Bounding an observable with 2-RDM conditions: 8 electrons in 6 orbitals of carbodiimide with its C–N3 bond stretched to 1.40 Å

Carbodiimide (CH₂N₂, SMILES N=C=N, with its heavy atoms numbered from the left), with its C–N3 bond stretched from 1.20 to 1.40 Å. Bond lengths in Å: N1–C 1.20. We keep 8 electrons in 6 localized RHF/cc-pVDZ orbitals, and freeze the other 14. Filled in the mean field: 1 = σ(C–N3), 2 = sp(N3), 3 = sp(N1), 4 = π(C–N3). Empty: 5 = π*(N1–C–N3), 6 = σ*(C–N3).

H = Σ h_pq E_pq + ½ Σ (pq|rs)(E_pq E_rs − δ_qr E_ps), where E_pq = a_p†a_q + b_p†b_q, and a and b annihilate up and down electrons. Our bounds are for this finite model, defined by these rounded integrals, with h_pq = h_qp, (pq|rs) = (qp|rs) = (rs|pq) and all others zero. Repulsion integrals under 10 were replaced by their mean field. All energies are in millihartree.
h11 = −4195, h22 = −3633, h33 = −2730, h44 = −3430, h55 = −2934, h66 = −3248, h12 = −267, h13 = −7, h15 = −26, h16 = 271, h23 = −3, h24 = 5, h26 = 133, h34 = 21, h35 = −196, h36 = 51, h45 = −195, h46 = 26, h56 = 16
(11|11) = 747, (11|22) = 491, (11|33) = 279, (11|44) = 534, (11|55) = 503, (11|66) = 698, (22|22) = 708, (22|33) = 209, (22|44) = 520, (22|55) = 388, (22|66) = 546, (33|33) = 672, (33|44) = 239, (33|55) = 399, (33|66) = 276, (44|44) = 532, (44|55) = 431, (44|66) = 549, (55|55) = 514, (55|66) = 507, (66|66) = 719
(12|12) = 32, (14|14) = 59, (15|15) = 31, (16|16) = 168, (24|24) = 51, (25|25) = 23, (26|26) = 41, (35|35) = 74, (45|45) = 110, (46|46) = 32, (56|56) = 39
(11|12) = 23, (11|13) = 10, (11|16) = −12, (11|26) = −51, (11|35) = 70, (11|36) = −11, (11|56) = 14, (22|12) = 38, (22|16) = −117, (22|34) = 22, (22|35) = 48, (22|36) = −12, (22|45) = 125, (22|46) = −13, (33|15) = 13, (33|16) = 46, (33|26) = −18, (33|35) = −126, (33|36) = 19, (33|45) = −67, (44|12) = 23, (44|16) = −73, (44|26) = −16, (44|34) = 11, (44|35) = 57, (44|36) = −11, (44|45) = 84, (55|16) = 45, (55|26) = −27, (55|34) = −17, (55|35) = 31, (55|45) = −40, (66|12) = 21, (66|16) = −53, (66|26) = −36, (66|35) = 71, (66|36) = −14, (66|45) = 41
(12|16) = −21, (12|26) = −20, (12|45) = 10, (14|15) = −14, (14|24) = 25, (14|25) = 17, (14|36) = −10, (14|46) = −11, (14|56) = −41, (15|16) = 11, (15|45) = −10, (15|46) = −22, (15|56) = 21, (16|34) = −26, (16|45) = −105, (16|46) = 12, (24|25) = 31, (24|46) = −14, (24|56) = −11, (25|56) = −11, (26|45) = 14, (34|35) = −12, (34|45) = 27

We want two-sided bounds on A = s6, the probability that σ*(C–N3) is singly occupied, in the lowest singlet. Which conditions matter for it? The variational 2-RDM (two-electron reduced density matrix) lower bound, or bootstrap, is a semidefinite program. Its unknowns are the one- and two-body moments (expectation values), and it minimizes ⟨H⟩ under conditions that the true state meets. The moments that it finds, the minimizer, need not be those of any state. They can be taken real, and averaged over spin rotations. We start with the sum rules ⟨N⟩ = 8, ⟨E_pq N⟩ = 8⟨E_pq⟩ and ⟨S²⟩ = 0, and with ⟨O†O⟩ ≥ 0 for every O that removes two electrons (the P condition), adds two (Q) or moves one (G). To bound A, we minimize ⟨A⟩ or ⟨−A⟩ instead, with the ceiling ⟨H⟩ ≤ −16566.29, which is just above the energy of the trial state. At each step we try further conditions, going on to larger ones, up to a limit, if none gains much. We shortlist them by their results, and from that list keep the cheapest that narrows the range at least two thirds as much as the best. Tables also give the gain in the energy bound.

For orbital 1, say, α1 = a1†a1, β1 = b1†b1, α1′ = 1 − α1, n1 = E11, m1 = 2 − n1, S1 is its spin, and z1, s1 and d1 project on zero, single and double occupation. A configuration lists the number of electrons in each orbital. We compare with a trial state, here the lowest singlet eigenvector, at −16566.293. Its main configurations, with their weights rounded down, are 222200 95.8%, 222020 1.2%, 122111 1.2%, 222110 0.54%, 022202 0.47%, 220220 0.22%. Numbers are computed in floating point unless they are called proved. Proved bounds are rounded outwards. Unproved energies and gains can be off by 1 in their last digit, as we round them so that they add up. Working uses the printed numbers, an expectation value given without working uses the unrounded moments, and a 0 may be a small number rounded.

The trial state has ⟨A⟩ = 0.01431. Adding λA to H, made Hermitian, would change its energy by λ⟨A⟩ − ½χλ² to second order, with χ = 0.0209 per hartree. So actual states with a small extra energy g can shift ⟨A⟩ by about √(2χg). P, Q and G bound the energy by −16568.535, which is g = 2.245 below the ceiling, and that suggests a range of ±0.00969. Diagonalizing H + λA for all λ shows that actual singlet states within that g shift it by −0.00799 and +0.01146 at most.

Step 1. The range is 0.00251 to 0.02700, a width of 0.02449. We always look at the end that is further from the trial state's value. Here that is the upper end, the minimizer of ⟨−A⟩. We show a few of the moments, rounded, in units of 10⁻⁵. We mostly pick ones that differ a lot from the trial state's, or that A or a test below depends on.
moment | meaning | trial state | minimizer
m4 | holes in π(C–N3) | 4720 | 6293
n6 | electrons in σ*(C–N3) | 2655 | 4022
s6 | σ*(C–N3) singly occupied | 1431 | 2700
m1n6 | holes in σ(C–N3) times electrons in σ*(C–N3) | 3345 | 4673
S1·S6 | spin correlation of σ(C–N3) and σ*(C–N3) | −802 | −1339
E61 | an electron from σ(C–N3) to σ*(C–N3) | −3927 | −6145
E61E54 | electrons from σ(C–N3) to σ*(C–N3) and from π(C–N3) to π*(N1–C–N3) | 20157 | 26060
Against the trial state, the minimizer changes the terms of H that move no electrons by +21.34. Among the others, it saves most on moving two electrons from σ(C–N3) and π(C–N3) to π*(N1–C–N3) and σ*(C–N3) (−12.64).

In the first two steps we search separately for broken equations ⟨[H, E_pq]⟩ = 0, and may reserve a numbered test for one of them, even if other kinds of test promise more. To find the other numbered tests, we scan thousands of simple inequalities at the minimizer, and pick a few that it breaks, favouring short ones with a large estimated gain.

(1) An eigenstate's energy doesn't change to first order when σ(C–N3) is rotated into σ*(C–N3), so ⟨[H, E61]⟩ = 0. We write out the commutator's largest terms, with the moments as plain numbers, and add the others last.
⟨[H, E61]⟩ = ⟨1386 E61 − 357 E54 + 41 E61E54 + 135 m4 + 164 E62 − 41 E61² + 69 n5 + …⟩ = 1386(−0.06145) − 357(−0.1092) + 41(0.2606) + 135(0.06293) + 164(0.03788) − 41(−0.14572) + 69(0.06694) + (−11.644) ≈ −21.843, which is impossible.

(2) X = n6 − m1, the electrons in σ(C–N3) and σ*(C–N3) less 2, takes integer values, so X² ≥ X.
⟨X⟩ = ⟨n6 − m1⟩ = 4022 − 3354 = 668
⟨X²⟩ = ⟨m1 + n6 + 2 z1 + 2 d6 − 2 m1n6⟩ = 3354 + 4022 + 2(595) + 2(661) − 2(4673) = 542
⟨½X(X − 1)⟩ = ½(542) − ½(668) = −63, which is impossible. The trial state gives 187.

(3) The spin of σ(C–N3) can't pair fully with π(C–N3) and σ*(C–N3) at once. They have spin j ≤ 1, and its product with a spin ½ is at least −(j + 1)/2. So S1·(S4 + S6) ≥ −s1.
⟨s1 + S1·S4 + S1·S6⟩ = 2164 + (−888) + (−1339) = −63, which is impossible. The trial state gives 64.

Erdahl's T1 condition is ⟨O†O + OO†⟩ ≥ 0 for any sum O of products of three annihilators. The three-body terms cancel. Braces limit O to some orbitals. Three sets in braces give the orbitals for each of O's three factors. We can ask that a few orbitals have a positive reduced density matrix, with only the electron numbers and spins that the other orbitals can complete. Its higher moments are new unknowns, shared with any other condition on those orbitals. The Brillouin conditions are ⟨[H, E_pq]⟩ = 0, which holds in any eigenstate. The stability condition is ⟨[O†, [H, O]]⟩ ≥ 0 for every combination O of the E_pq, which keeps N and S and so can't lower the energy.
A condition's cost is its number of Lagrange multipliers: one for an equation or inequality, and r(r + 1)/2 for each spin block with r rows, which makes 2034 for P, Q and G.
To search for good orbitals for a type of condition, we estimate the gains of many choices for the end that we look at, solve with up to three of the most promising, and list the best for that end. Other candidates may just take the orbitals of a numbered test. In all we solve with 15 conditions, and list 10.
condition | cost | energy gain | least ⟨A⟩ | greatest ⟨A⟩ | width
(3) alone | 1 | 0.000 | 0.00251 | 0.02691 | 0.02440
(1) alone | 1 | 0.000 | 0.00273 | 0.02658 | 0.02385
density matrix of {1,6} | 15 | 0.000 | 0.00322 | 0.02688 | 0.02366
(2) for every choice of orbitals | 15 | 0.000 | 0.00251 | 0.02688 | 0.02437
Brillouin conditions | 15 | 0.000 | 0.00298 | 0.02622 | 0.02324
T1 on {1,5,6} | 37 | 0.002 | 0.00275 | 0.02655 | 0.02380
(3) for every choice of orbitals | 60 | 0.001 | 0.00387 | 0.02691 | 0.02304
density matrix of {1,5,6} | 91 | 0.250 | 0.00481 | 0.02516 | 0.02035
T1 on {5,6}{5,6}{1,2,4,5} | 111 | 0.233 | 0.00410 | 0.02614 | 0.02204
stability condition | 666 | 0.000 | 0.00251 | 0.02700 | 0.02449
The Brillouin conditions close 0% of the energy gap, and 5% of the range. We keep the density matrix of {1,5,6}.

Step 2. We look at the upper end, the minimizer of ⟨−A⟩.
moment | meaning | trial state | minimizer
n5 | electrons in π*(N1–C–N3) | 5209 | 6623
s6 | σ*(C–N3) singly occupied | 1431 | 2516
S4·S5 | spin correlation of π(C–N3) and π*(N1–C–N3) | −1233 | −1891
E21 | an electron from σ(C–N3) to sp(N3) | 540 | 996
E61E54 | electrons from σ(C–N3) to σ*(C–N3) and from π(C–N3) to π*(N1–C–N3) | 20157 | 26018

T2 is like T1, but for products of a creator followed by two annihilators.
(4) This tests the amplitude for moving an electron from σ(C–N3) to sp(N3) with the T2 operators u = b2†a2a6, v = b2†a1a6 and w = b1†a2a6, writing (u,v) for ⟨u†v + vu†⟩.
(u,u) = ⟨α2β2′α6 + α2′β2α6′⟩ = ⟨½ m2 − z2 + ⅔ S2·S6⟩ = ½(534) − 106 + ⅔(−240) = 1
(v,v) = ⟨α1β2′α6 + α1′β2α6′⟩ = ⟨½ m1 − ¼ m1m2 − ¼ m1n6 + ¼ m2n6 + ⅓ S1·S2 + ⅓ S1·S6 + ⅓ S2·S6⟩ = ½(3342) − ¼(105) − ¼(4404) + ¼(607) + ⅓(3) + ⅓(−1333) + ⅓(−240) ≈ 172
(w,w) = ⟨β1′α2α6 + β1α2′α6′⟩ = ⟨½ m2 − ¼ m1m2 + ¼ m1n6 − ¼ m2n6 + ⅓ S1·S2 + ⅓ S1·S6 + ⅓ S2·S6⟩ = ½(534) − ¼(105) + ¼(4404) − ¼(607) + ⅓(3) + ⅓(−1333) + ⅓(−240) ≈ 667
(u,v) = ⟨−a2†a1 + a2†a1β2′ + a2†a1α6⟩ = ⟨−½ E21 + ½ m2E21 + ⅙ E21n6 − ⅙ E61E26⟩ = −½(996) + ½(58) + ⅙(997) − ⅙(−1603) ≈ −36
(u,w) = ⟨b2†b1α2′ − b2†b1α6⟩ = ⟨½ m2E21 − ⅓ E21n6 − ⅙ E61E26⟩ = ½(58) − ⅓(997) − ⅙(−1603) ≈ −36
(v,w) = ⟨−a2†b2†b1a1⟩ = ⟨−½ E21²⟩ = −½(395) = −197.5
For O = 6u + 2v + w, (O,O) = 36(1) + 4(172) + 667 + 24(−36) + 12(−36) + 4(−197.5) = −695, which is impossible. The trial state gives 188.

Doublet or quartet limits O to that spin. A triangle inequality says that the probabilities of an occupation pattern on three spin orbitals and of its opposite have a nonnegative sum.
We solve with 14 conditions, and list 8.
condition | cost | energy gain | least ⟨A⟩ | greatest ⟨A⟩ | width
(4) with any coefficients | 6 | 0.019 | 0.00481 | 0.02497 | 0.02016
Brillouin conditions | 15 | 0.002 | 0.00521 | 0.02438 | 0.01917
T2 on {1,2}†{6}{1,2} | 46 | 0.019 | 0.00481 | 0.02494 | 0.02013
T2 on {1,4,5,6}†{5}{4,6} | 172 | 0.229 | 0.00571 | 0.02479 | 0.01908
quartet T2 on {1,4,5,6} | 300 | 0.744 | 0.00800 | 0.02375 | 0.01575
all triangle inequalities | 440 | 0.001 | 0.00481 | 0.02516 | 0.02035
quartet T2 on {1,2,4,5,6}†{1,5,6}{4,5,6} | 465 | 0.811 | 0.00835 | 0.02351 | 0.01516
doublet T2 on {1,4,5}†{1,6}{4,5,6} | 561 | 0.280 | 0.00682 | 0.02467 | 0.01785
We keep quartet T2 on {1,4,5,6}.

Step 3. We look at the upper end, the minimizer of ⟨−A⟩.
moment | meaning | trial state | minimizer
n6 | electrons in σ*(C–N3) | 2655 | 3597
s6 | σ*(C–N3) singly occupied | 1431 | 2375
S2·S6 | spin correlation of sp(N3) and σ*(C–N3) | −90 | −214
S4·S5 | spin correlation of π(C–N3) and π*(N1–C–N3) | −1233 | −1794
E61E54 | electrons from σ(C–N3) to σ*(C–N3) and from π(C–N3) to π*(N1–C–N3) | 20157 | 25170

(5) This tests the amplitude for moving two electrons from π(C–N3) and π*(N1–C–N3) to sp(N3) and σ*(C–N3) with the T2 operators u = b2†a2a6, v = b2†a4a5 and w = b2†a2a4.
(u,u) = ⟨α2β2′α6 + α2′β2α6′⟩ = ⟨½ m2 − z2 + ⅔ S2·S6⟩ = −2, which is already impossible
(v,v) = ⟨β2′α4α5 + β2α4′α5′⟩ = ⟨½ m4 − ¼ m2m4 + ¼ m2n5 − ¼ m4n5 + ⅓ S2·S4 + ⅓ S2·S5 + ⅓ S4·S5⟩ = 209
(w,w) = ⟨α2β2′α4 + α2′β2α4′⟩ = ⟨½ m2 − z2 + ⅔ S2·S4⟩ = 117
(u,v) = ⟨a2†a6†a5a4⟩ = ⟨⅙ E24E65 − ⅙ E64E25⟩ = −50
(u,w) = ⟨−a6†a4α2′ + a6†a4β2′⟩ = ⟨⅙ E64m2 − ⅓ E62E24⟩ = 10
(v,w) = ⟨−a5†a2β2′ + a5†a2α4′⟩ = ⟨−½ E52m2 + ⅙ E52m4 + ⅙ E54E42⟩ = 14
For O = 8u + 2v − w, (O,O) = 64(−2) + 4(209) + 117 + 32(−50) − 16(10) − 4(14) = −991, which is impossible. The trial state gives 442.

We solve with 23 conditions, and list 10. From a long list like this one we also drop some at random, but never the best of all for that end.
condition | cost | energy gain | least ⟨A⟩ | greatest ⟨A⟩ | width
(5) with any coefficients | 6 | 0.010 | 0.00800 | 0.02368 | 0.01568
Brillouin conditions | 15 | 0.006 | 0.00833 | 0.02314 | 0.01481
T2 on {2}†{2,4}{4,5,6} | 81 | 0.012 | 0.00800 | 0.02366 | 0.01566
density matrix of {1,2,6} | 91 | 0.192 | 0.00878 | 0.02320 | 0.01442
quartet T1 | 210 | 0.000 | 0.00800 | 0.02375 | 0.01575
density matrix of {1,2,4,6} | 507 | 0.391 | 0.00948 | 0.02224 | 0.01276
T2 on {1,2}†{1,2,4}{2,5,6} | 731 | 0.051 | 0.00816 | 0.02351 | 0.01535
T1 on {1,2,4,5,6} | 875 | 0.096 | 0.00831 | 0.02308 | 0.01477
density matrices of {1,2,4,6} and {1,2,5,6} | 1014 | 0.437 | 0.00965 | 0.02207 | 0.01242
quartet T2 on {1,2,3,4,5,6}†{1,4,5,6}{2,4,5,6} | 1830 | 0.553 | 0.00998 | 0.02143 | 0.01145
We keep the density matrix of {1,2,4,6}.

Step 4. We look at the upper end, the minimizer of ⟨−A⟩.
moment | meaning | trial state | minimizer
s6 | σ*(C–N3) singly occupied | 1431 | 2224
S1·S6 | spin correlation of σ(C–N3) and σ*(C–N3) | −802 | −1194
S3·S6 | spin correlation of sp(N1) and σ*(C–N3) | 0 | −24
S4·S5 | spin correlation of π(C–N3) and π*(N1–C–N3) | −1233 | −1710
E61E54 | electrons from σ(C–N3) to σ*(C–N3) and from π(C–N3) to π*(N1–C–N3) | 20157 | 24617

(6) This tests the amplitude for moving an electron from sp(N1) to π(C–N3) with the T2 operators u = b3†a3a6, v = b3†a1a3 and w = b3†a4a6.
(u,u) = ⟨α3β3′α6 + α3′β3α6′⟩ = ⟨½ m3 − z3 + ⅔ S3·S6⟩ = 11
(v,v) = ⟨α1α3β3′ + α1′α3′β3⟩ = ⟨½ m3 − z3 + ⅔ S1·S3⟩ = 25
(w,w) = ⟨β3′α4α6 + β3α4′α6′⟩ = ⟨½ m4 − ¼ m3m4 + ¼ m3n6 − ¼ m4n6 + ⅓ S3·S4 + ⅓ S3·S6 + ⅓ S4·S6⟩ = 2318
(u,v) = ⟨a6†a1α3′ − a6†a1β3′⟩ = ⟨−⅙ E61m3 + ⅓ E63E31⟩ = 9
(u,w) = ⟨−a4†a3 + a4†a3β3′ + a4†a3α6⟩ = ⟨−½ E43 + ½ E43m3 + ⅙ E43n6 − ⅙ E63E46⟩ = 202
(v,w) = ⟨a4†a6†a3a1⟩ = ⟨⅙ E41E63 − ⅙ E61E43⟩ = −39
For O = 11u − 4v − w, (O,O) = 121(11) + 16(25) + 2318 − 88(9) − 22(202) + 8(−39) = −1499, which is impossible. The trial state gives 427.

T2′ extends T2 by letting each of its two squares add its own single annihilators, on any of the same orbitals, to O.
We solve with 18 conditions, and list 10.
condition | cost | energy gain | least ⟨A⟩ | greatest ⟨A⟩ | width
Brillouin conditions | 15 | 0.004 | 0.00984 | 0.02175 | 0.01191
T2 on {3}†{1,6}{3,4} | 46 | 0.006 | 0.00949 | 0.02219 | 0.01270
density matrix of {3,5,6} | 91 | 0.025 | 0.00955 | 0.02207 | 0.01252
all triangle inequalities | 440 | 0.000 | 0.00948 | 0.02224 | 0.01276
density matrix of {1,3,4,6} | 507 | 0.091 | 0.00976 | 0.02177 | 0.01201
density matrix of {3,4,5,6} | 507 | 0.162 | 0.00987 | 0.02127 | 0.01140
T2 on {3,4,5}†{3,4}{1,2,4,6} | 1266 | 0.031 | 0.00957 | 0.02208 | 0.01251
all of T1 | 2695 | 0.161 | 0.00989 | 0.02126 | 0.01137
T2 on {1,3,4}†{1,3,4,5}{3,4,5,6} | 2880 | 0.035 | 0.00958 | 0.02200 | 0.01242
T2′ on {1,3,4,5,6}†{4,5,6}{1,3,4,5,6} | 7705 | 0.167 | 0.00993 | 0.02110 | 0.01117
We keep the density matrix of {3,4,5,6}.

Step 5. We look at the upper end, the minimizer of ⟨−A⟩. The unit is now 10⁻⁴.
moment | meaning | trial state | minimizer
s6 | σ*(C–N3) singly occupied | 143 | 213
S1·S6 | spin correlation of σ(C–N3) and σ*(C–N3) | −80 | −116
S4·S5 | spin correlation of π(C–N3) and π*(N1–C–N3) | −123 | −166
E61 | an electron from σ(C–N3) to σ*(C–N3) | −393 | −523
E61E54 | electrons from σ(C–N3) to σ*(C–N3) and from π(C–N3) to π*(N1–C–N3) | 2016 | 2428

We solve with 11 conditions, and list 7.
condition | cost | energy gain | least ⟨A⟩ | greatest ⟨A⟩ | width
Brillouin conditions | 15 | 0.003 | 0.01018 | 0.02083 | 0.01065
all triangle inequalities | 440 | 0.000 | 0.00987 | 0.02127 | 0.01140
quartet T2 on {1,2,4,5,6}†{1,5,6}{4,5,6} | 465 | 0.050 | 0.00999 | 0.02096 | 0.01097
density matrix of {1,4,5,6} | 507 | 0.373 | 0.01107 | 0.01849 | 0.00742
stability condition | 666 | 0.000 | 0.00987 | 0.02127 | 0.01140
quartet T2 on {1,2,4,5,6} | 1275 | 0.112 | 0.01021 | 0.02051 | 0.01030
T1 on {1,5,6}{2,3,5,6}{1,2,3,4,6} | 1901 | 0.067 | 0.01003 | 0.02072 | 0.01069
We keep the density matrix of {1,4,5,6}.

For comparison, we add whole conditions to P, Q and G in place of ours.
condition | cost | energy gap | width | width with the Brillouin conditions too
all of T1 | 2695 | 1.159 | 0.01512 | 0.01418
all of T2′ | 30201 | 0.096 | 0.00416 | 0.00387

For the conditions that we kept, the Lagrange multipliers write A and −A as constants plus terms with nonnegative expectation values (sum-of-squares certificates, too long to print). Rounding them and the trial state, checking in exact arithmetic and rounding the result outwards proves 0.01107 ≤ ⟨A⟩ ≤ 0.01849.